From DQG towards DQG+T1+T2, one inequality at a time: As₂⁻, (5e, 4o)

The bond length is set to 2.18 Å. H is the Coulomb Hamiltonian of 5 electrons in the 4 natural orbitals of a ²B₂g CASSCF/cc-pVTZ solution, with 31 inner orbitals (9 ag, 1 b₁g, 3 b₂g, 3 b₃g, 1 au, 8 b₁u, 3 b₂u, 3 b₃u) kept full. This finite model is defined by its integrals in double precision, and its lower bounds say nothing about the continuum.

Orbitals (D2h labels; main atomic weights):
1 (b₃u): π; As 4p 100%
2 (b₂u): π; As 4p 99%
3 (b₂g): π*; As 4p 98%
4 (b₃g): π*; As 4p 100%

The determinant Φ with occupations |2210⟩ and unpaired spins up lies at −4468.5013 hartree. E is H's lowest doublet eigenvalue, in millihartree (mEh) from there, and −E will be called the correlation energy. Starting from the DQG lower bound, how much does each short violated inequality of type T1 or T2 buy?

Energy bounds are rounded outwards (lower ones down, upper ones up). The gaps and percentages that follow come from the printed numbers, and are rounded up where marked ≤.

⟨H⟩ is linear in the one- and two-electron density matrices (the moments), so its minimum under conditions that every state obeys is a lower bound, here certified in interval arithmetic. The minimizing moments are called the optimum. With annihilators a, occupations n = a†a and their total N, ⟨B†B⟩ ≥ 0 for any linear combination B of monomials aa (D), a†a† (Q) or a†a (G). For aaa (T1) or a†aa (T2), the three-electron terms cancel in ⟨B†B + BB†⟩ ≥ 0. With S_z = S = 1/2, the sum rules are ⟨X(N↑ − 3)⟩ = ⟨X(N↓ − 2)⟩ = ⟨XS₊⟩ = 0 for X = 1 or a†a.

Full CI (5 ²B₂g functions) gives a state Ψ with the leading weights |2210⟩ 0.9235, |2012⟩ 0.0459, |1121⟩ 0.0295, |0212⟩ 0.0008 and occupations 1.969, 1.878, 1.030, 0.123. Ψ proves E ≤ −34.8210 and is numerically exact, so a lower bound's gap to that is its own slack. DQG gives E ≥ −36.704, a gap of 5.4% of the correlation energy, and DQG+T1+T2 gives E ≥ −34.8211 (≤ 0.00029%, in 0.3 s). Each step below finds a few monomials that expose a violation in the last optimum, imposes the condition on all their combinations (a small block of its matrix), and minimizes again. Progress is given as a share of the way from DQG to DQG+T1+T2. Moments are uncertified, and those of the DQG optimum include the occupations 1.959, 1.864, 1.038, 0.139.

Step 1. The optimum violates T1 on orbitals 1, 2 [π] and 3, 4 [π*]. Take B₁ = a₂↓a₂↑a₁↓ and B₂ = a₄↓a₃↓a₂↑ (braces are anticommutators).
rounded mean of | Ψ | DQG
{B₁†, B₁} = n₁↓n₂↑n₂↓ + (1−n₁↓)(1−n₂↑)(1−n₂↓) = 1 − n₁↓ − n₂↑ − n₂↓ + n₁↓n₂↑ + n₁↓n₂↓ + n₂↑n₂↓ | 0.924 | 0.916
{B₂†, B₂} = n₂↑n₃↓n₄↓ + (1−n₂↑)(1−n₃↓)(1−n₄↓) | 0.009 | 0.008
{B₁†, B₂} = −[n₂↑ + (1−n₂↑)]a†₁↓a†₂↓a₄↓a₃↓ = −a†₁↓a†₂↓a₄↓a₃↓ | 0.090 | 0.108
In the last column the cross term's size exceeds the Cauchy–Schwarz limit √(0.916×0.008) = 0.086. For B = B₁ − 7B₂, ⟨B†B + BB†⟩ = 0.916 + 49×0.008 − 14×0.108 = −0.204, against 0.105 in Ψ. Then E ≥ −36.534, up by 0.170, and 9.0% of the way.

Step 2. The optimum violates T2 on orbitals 1, 2 [π] and 3, 4 [π*]. Take B₁ = a†₃↓a₂↓a₂↑ and B₂ = a†₁↓a₄↑a₂↓.
rounded mean of | Ψ | after step 1
{B₁†, B₁} = n₂↑n₂↓(1−n₃↓) + (1−n₂↑)(1−n₂↓)n₃↓ = n₃↓ + n₂↑n₂↓ − n₂↑n₃↓ − n₂↓n₃↓ | 0.924 | 0.919
{B₂†, B₂} = (1−n₁↓)n₂↓n₄↑ + n₁↓(1−n₂↓)(1−n₄↑) | 0.020 | 0.019
{B₁†, B₂} = [n₂↓ + (1−n₂↓)]a†₁↓a†₂↑a₄↑a₃↓ = a†₁↓a†₂↑a₄↑a₃↓ | −0.132 | −0.149
In the last column the cross term's size exceeds the Cauchy–Schwarz limit √(0.919×0.019) = 0.132. For B = B₁ + 5B₂, ⟨B†B + BB†⟩ = 0.919 + 25×0.019 − 10×0.149 = −0.096, against 0.104 in Ψ. Then E ≥ −36.384, up by 0.150, and 17% of the way.

Step 3. The optimum violates T1 on orbitals 1, 2 [π] and 3, 4 [π*]. Take B₁ = a₄↓a₄↑a₃↓ and B₂ = a₄↓a₂↑a₁↓.
rounded mean of | Ψ | after step 2
{B₁†, B₁} = n₃↓n₄↑n₄↓ + (1−n₃↓)(1−n₄↑)(1−n₄↓) = 1 − n₃↓ − n₄↑ − n₄↓ + n₃↓n₄↑ + n₃↓n₄↓ + n₄↑n₄↓ | 0.924 | 0.912
{B₂†, B₂} = n₁↓n₂↑n₄↓ + (1−n₁↓)(1−n₂↑)(1−n₄↓) | 0.019 | 0.020
{B₁†, B₂} = [n₄↓ + (1−n₄↓)]a†₃↓a†₄↑a₂↑a₁↓ = a†₃↓a†₄↑a₂↑a₁↓ | −0.132 | −0.146
In the last column the cross term's size exceeds the Cauchy–Schwarz limit √(0.912×0.020) = 0.135. For B = B₁ + 6B₂, ⟨B†B + BB†⟩ = 0.912 + 36×0.020 − 12×0.146 = −0.120, against 0.024 in Ψ. Then E ≥ −36.174, up by 0.210, and 28% of the way.

Step 4. The optimum violates T1 on orbitals 1, 2 [π] and 3, 4 [π*]. Take B₁ = a₂↓a₂↑a₁↓, B₂ = a₄↑a₃↓a₂↓ and B₃ = a₄↓a₃↓a₂↑.
rounded mean of | Ψ | after step 3
{B₁†, B₁} = n₁↓n₂↑n₂↓ + (1−n₁↓)(1−n₂↑)(1−n₂↓) = 1 − n₁↓ − n₂↑ − n₂↓ + n₁↓n₂↑ + n₁↓n₂↓ + n₂↑n₂↓ | 0.9236 | 0.9169
{B₂†, B₂} = n₂↓n₃↓n₄↑ + (1−n₂↓)(1−n₃↓)(1−n₄↑) | 0.0189 | 0.0222
{B₃†, B₃} = n₂↑n₃↓n₄↓ + (1−n₂↑)(1−n₃↓)(1−n₄↓) | 0.0087 | 0.0123
{B₁†, B₂} = [n₂↓ + (1−n₂↓)]a†₁↓a†₂↑a₄↑a₃↓ = a†₁↓a†₂↑a₄↑a₃↓ | −0.1322 | −0.1426
{B₁†, B₃} = −[n₂↑ + (1−n₂↑)]a†₁↓a†₂↓a₄↓a₃↓ = −a†₁↓a†₂↓a₄↓a₃↓ | 0.0895 | 0.1063
{B₂†, B₃} = [n₃↓ + (1−n₃↓)]a†₂↓a†₄↑a₄↓a₂↑ = a†₂↓a†₄↑a₄↓a₂↑ | −0.0128 | −0.0127
For B = B₁ + 4B₂ − 4B₃, the last column gives ⟨B†B + BB†⟩ = 0.9169 + 16×0.0222 + 16×0.0123 − 8×0.1426 − 8×0.1063 + 32×0.0127 = −0.1159, against 0.0012 in Ψ. Then E ≥ −35.882, up by 0.292, and 44% of the way.

Step 5. The optimum violates T2 on orbitals 2 [π] and 3, 4 [π*]. Take B₁ = a†₃↓a₂↓a₂↑ and B₂ = a†₃↓a₄↓a₄↑.
rounded mean of | Ψ | after step 4
{B₁†, B₁} = n₂↑n₂↓(1−n₃↓) + (1−n₂↑)(1−n₂↓)n₃↓ = n₃↓ + n₂↑n₂↓ − n₂↑n₃↓ − n₂↓n₃↓ | 0.9244 | 0.9203
{B₂†, B₂} = (1−n₃↓)n₄↑n₄↓ + n₃↓(1−n₄↑)(1−n₄↓) | 0.0469 | 0.0419
{B₁†, B₂} = [(1−n₃↓) + n₃↓]a†₂↑a†₂↓a₄↓a₄↑ = a†₂↑a†₂↓a₄↓a₄↑ | −0.2061 | −0.2029
In the last column the cross term's size exceeds the Cauchy–Schwarz limit √(0.9203×0.0419) = 0.1964. For B = B₁ + 4B₂, ⟨B†B + BB†⟩ = 0.9203 + 16×0.0419 − 8×0.2029 = −0.0325, against 0.0260 in Ψ. Then E ≥ −35.850, up by 0.032, and 45% of the way.

Step 6. The optimum violates T1 on orbitals 1, 2 [π] and 3, 4 [π*]. Take B₁ = a₄↓a₁↓a₁↑ and B₂ = a₃↓a₂↑a₁↓.
rounded mean of | Ψ | after step 5
{B₁†, B₁} = n₁↑n₁↓n₄↓ + (1−n₁↑)(1−n₁↓)(1−n₄↓) = 1 − n₁↑ − n₁↓ − n₄↓ + n₁↑n₁↓ + n₁↑n₄↓ + n₁↓n₄↓ | 0.0460 | 0.0456
{B₂†, B₂} = n₁↓n₂↑n₃↓ + (1−n₁↓)(1−n₂↑)(1−n₃↓) | 0.0020 | 0.0001
{B₁†, B₂} = −[n₁↓ + (1−n₁↓)]a†₁↑a†₄↓a₃↓a₂↑ = −a†₁↑a†₄↓a₃↓a₂↑ | 0.0095 | 0.0104
In the last column the cross term's size exceeds the Cauchy–Schwarz limit √(0.0456×0.0001) = 0.0021. For B = B₁ − 3B₂, ⟨B†B + BB†⟩ = 0.0456 + 9×0.0001 − 6×0.0104 = −0.0159, against 0.0070 in Ψ. Then E ≥ −35.682, up by 0.168, and 54% of the way.

Step 7. The optimum violates T1 on orbitals 1, 2 [π] and 3, 4 [π*]. Take B₁ = a₂↓a₂↑a₁↓, B₂ = a₄↓a₄↑a₁↓ and B₃ = a₄↓a₃↓a₂↑.
rounded mean of | Ψ | after step 6
{B₁†, B₁} = n₁↓n₂↑n₂↓ + (1−n₁↓)(1−n₂↑)(1−n₂↓) = 1 − n₁↓ − n₂↑ − n₂↓ + n₁↓n₂↑ + n₁↓n₂↓ + n₂↑n₂↓ | 0.9236 | 0.9177
{B₂†, B₂} = n₁↓n₄↑n₄↓ + (1−n₁↓)(1−n₄↑)(1−n₄↓) | 0.0460 | 0.0440
{B₃†, B₃} = n₂↑n₃↓n₄↓ + (1−n₂↑)(1−n₃↓)(1−n₄↓) | 0.0087 | 0.0128
{B₁†, B₂} = [n₁↓ + (1−n₁↓)]a†₂↑a†₂↓a₄↓a₄↑ = a†₂↑a†₂↓a₄↓a₄↑ | −0.2061 | −0.2031
{B₁†, B₃} = −[n₂↑ + (1−n₂↑)]a†₁↓a†₂↓a₄↓a₃↓ = −a†₁↓a†₂↓a₄↓a₃↓ | 0.0895 | 0.1027
{B₂†, B₃} = [n₄↓ + (1−n₄↓)]a†₁↓a†₄↑a₃↓a₂↑ = a†₁↓a†₄↑a₃↓a₂↑ | −0.0200 | −0.0187
For B = B₁ + 3B₂ − 2B₃, the last column gives ⟨B†B + BB†⟩ = 0.9177 + 9×0.0440 + 4×0.0128 − 6×0.2031 − 4×0.1027 + 12×0.0187 = −0.0401, against 0.0178 in Ψ. Then E ≥ −35.524, up by 0.158, and 63% of the way.

Step 8. The optimum violates T1 on orbitals 1, 2 [π] and 3, 4 [π*]. Take B₁ = a₄↓a₄↑a₃↓ and B₂ = a₄↓a₂↓a₁↑.
rounded mean of | Ψ | after step 7
{B₁†, B₁} = n₃↓n₄↑n₄↓ + (1−n₃↓)(1−n₄↑)(1−n₄↓) = 1 − n₃↓ − n₄↑ − n₄↓ + n₃↓n₄↑ + n₃↓n₄↓ + n₄↑n₄↓ | 0.9236 | 0.8815
{B₂†, B₂} = n₁↑n₂↓n₄↓ + (1−n₁↑)(1−n₂↓)(1−n₄↓) | 0.0020 | 0.0007
{B₁†, B₂} = [n₄↓ + (1−n₄↓)]a†₃↓a†₄↑a₂↓a₁↑ = a†₃↓a†₄↑a₂↓a₁↑ | 0.0427 | 0.0408
In the last column the cross term's size exceeds the Cauchy–Schwarz limit √(0.8815×0.0007) = 0.0248. For B = B₁ − 15B₂, ⟨B†B + BB†⟩ = 0.8815 + 225×0.0007 − 30×0.0408 = −0.1850, against 0.0926 in Ψ. Then E ≥ −35.476, up by 0.048, and 65% of the way.

Some later steps, taken in the same way:
step | type | the block's lowest eigenvalue | E ≥ | of the way | gap over −E
10 | T1 | −0.00074 | −35.452 | 66% | 1.8%
15 | T1 | −0.00091 | −35.381 | 70% | 1.6%
20 | T1 | −0.00064 | −35.351 | 72% | 1.5%
30 | T1 | −0.00013 | −35.309 | 74% | 1.4%
40 | T2 | −0.000013 | −35.300 | 75% | 1.4%

At step 10, withdrawing the block of step 1, 2, 3, 4, 5, 6, 7 or 8 would cost under 0.001, under 0.001, under 0.001, 0.380, under 0.001, 0.105, 0.178 or 0.063 mEh. After step 40, the whole matrices still have an eigenvalue of −0.00013 in T1 and −0.0042 in T2.